Bounds on the addition energy of a triangular prism in the extended Hubbard model

The six sites have one orbital each, and the nine bonds are 1–2–3, 4–5–6, 1–3, 1–4, 2–5, 3–6 and 4–6. The Hamiltonian is H = −t Σ hᵢⱼ + U Σ nᵢ↑nᵢ↓ + V Σ (nᵢ − 1)(nⱼ − 1), where hᵢⱼ = Σσ (c†ᵢσ cⱼσ + h.c.) hops along a bond. Here t = 1, U = 2 and V = 0.5 on the bonds, so energies are in units of t.

E(N) is the lowest energy of this finite lattice model with N electrons and any spin. We bound Δ = E(5) + E(3) − 2E(4).

Bounds are rounded outwards (lower ones down, upper ones up). Differences and percentages come from the printed numbers.

The one-electron levels are −3, −1, 0 (twice) and 2 (twice), so four free electrons close a shell below a gap of 1.000. The interaction alone is least for occupations such as 110001, 110101 and 111110, with 3, 4 and 5 electrons.

energy | N = 3 | N = 4 | N = 5 | second difference
free electrons | −7.000 | −8.000 | −8.000 | 1.000
least interaction energy | 0.5 | 0 | 0 | 0.5
best determinant found (upper bounds) | −5.666 | −6.833 | −6.538 | 1.462
numerical eigenvector (upper bounds) | −5.754 | −7.019 | −6.735 | 1.549

The numerical eigenvectors have spins 1/2, 0 and 1/2. To prove Δ > 0, lower bounds on E(3) and E(5) must add up to more than 2×(−7.019) = −14.038. For each N we minimize ⟨H⟩ over moments for which ⟨A†B⟩ is a positive semidefinite matrix and ⟨A†(Σnᵢ − N)⟩ = 0, averaging over the 12 permutations of the sites that preserve H, and verify the dual solution in interval arithmetic. For N = 3 and 5 every multiplet has a member with total Sᶻ = ½, so that is fixed too. Operators that lead to an impossible sector are set to annihilate the state. Rung 0 draws A and B from 1, cᵢσ, nᵢ, nᵢ↑nᵢ↓, cᵢ↑cᵢ↓ and the spins Sᵢ, and each later rung adds a family, all together with adjoints, spin-rotated images and i ↔ j.

rung | added | most moments | seconds | E(3) ≥ | E(4) ≥ | E(5) ≥ | Δ ≥ | Δ ≤
0 | – | 33 | 0.09 | −6.626 | −8.167 | −8.292 | −0.880 | 3.845
1 | nᵢ↓cᵢ↑ on the 6 sites | 45 | 0.1 | −6.356 | −7.647 | −7.611 | 0.071 | 2.805
2 | c†c and cc on all 15 pairs (the D, Q and G conditions) | 135 | 0.4 | −5.755 | −7.032 | −6.786 | 1.497 | 1.575
3 | Sᶻᵢcⱼ↑ + S⁻ᵢcⱼ↓ on the 9 bonds | 174 | 0.5 | −5.755 | −7.031 | −6.785 | 1.498 | 1.573
4 | nᵢcⱼ↑ on the 9 bonds | 239 | 0.8 | −5.755 | −7.024 | −6.775 | 1.508 | 1.559
5 | c†ⱼ↓cᵢ↑cᵢ↓ on the 9 bonds | 326 | 1.1 | −5.755 | −7.022 | −6.766 | 1.517 | 1.555
6 | Sᶻᵢcₖ↑ + S⁻ᵢcₖ↓ on the 6 pairs i, k two bonds apart | 388 | 1.7 | −5.755 | −7.022 | −6.762 | 1.521 | 1.555
7 | the spin-½ parts of c†cc, one factor per site, on the 14 connected triples | 713 | 17 | −5.755 | −7.021 | −6.738 | 1.545 | 1.553

Rung 1 is the first to prove Δ > 0. By the last, four electrons are favoured over both 3 and 5 for every chemical potential between −7.019 + 5.755 = −1.264 and −6.738 + 7.019 = 0.281. From rung 2 on, the interaction provably widens the free gap of 1.000. Rung 2 shows that the determinants' 1.462 is too low. The last brackets on the three energies are 0.001, 0.002 and 0.003 wide, which makes that on Δ 0.008 wide, or 0.52% of the trial states' |Δ|.

Rung 7 gives these bounds when it is told less about the sector.

rung 7 with | E(3) ≥ | E(4) ≥ | E(5) ≥ | Δ ≥ | Δ ≤
no condition on Sᶻ | −5.755 | −7.021 | −6.741 | 1.542 | 1.553
only ⟨Σnᵢ⟩ = N | −5.755 | −7.021 | −6.742 | 1.541 | 1.553

These are some of the last rung's uncertified moments, with the symmetry-averaged trial states' in brackets.

moment | N = 3 | N = 4 | N = 5
⟨n₁⟩ | 0.500 (0.500) | 0.667 (0.667) | 0.833 (0.833)
Σ⟨nᵢ↑nᵢ↓⟩ | 0.245 (0.245) | 0.461 (0.461) | 0.726 (0.731)

Around other electron numbers, rung 7 gives:

N | E(N) ≥ | E(N) ≤ | Δ ≥ | trial Δ | Δ ≤
2 | −3.993 | −3.992 | – | – | –
3 | −5.755 | −5.754 | 0.494 | 0.497 | 0.499
4 | −7.021 | −7.019 | 1.545 | 1.549 | 1.553
5 | −6.738 | −6.735 | 0.382 | 0.388 | 0.394
6 | −6.067 | −6.063 | 0.734 | 0.742 | 0.750
7 | −4.654 | −4.649 | 0.340 | 0.345 | 0.355
8 | −2.891 | −2.890 | – | – | –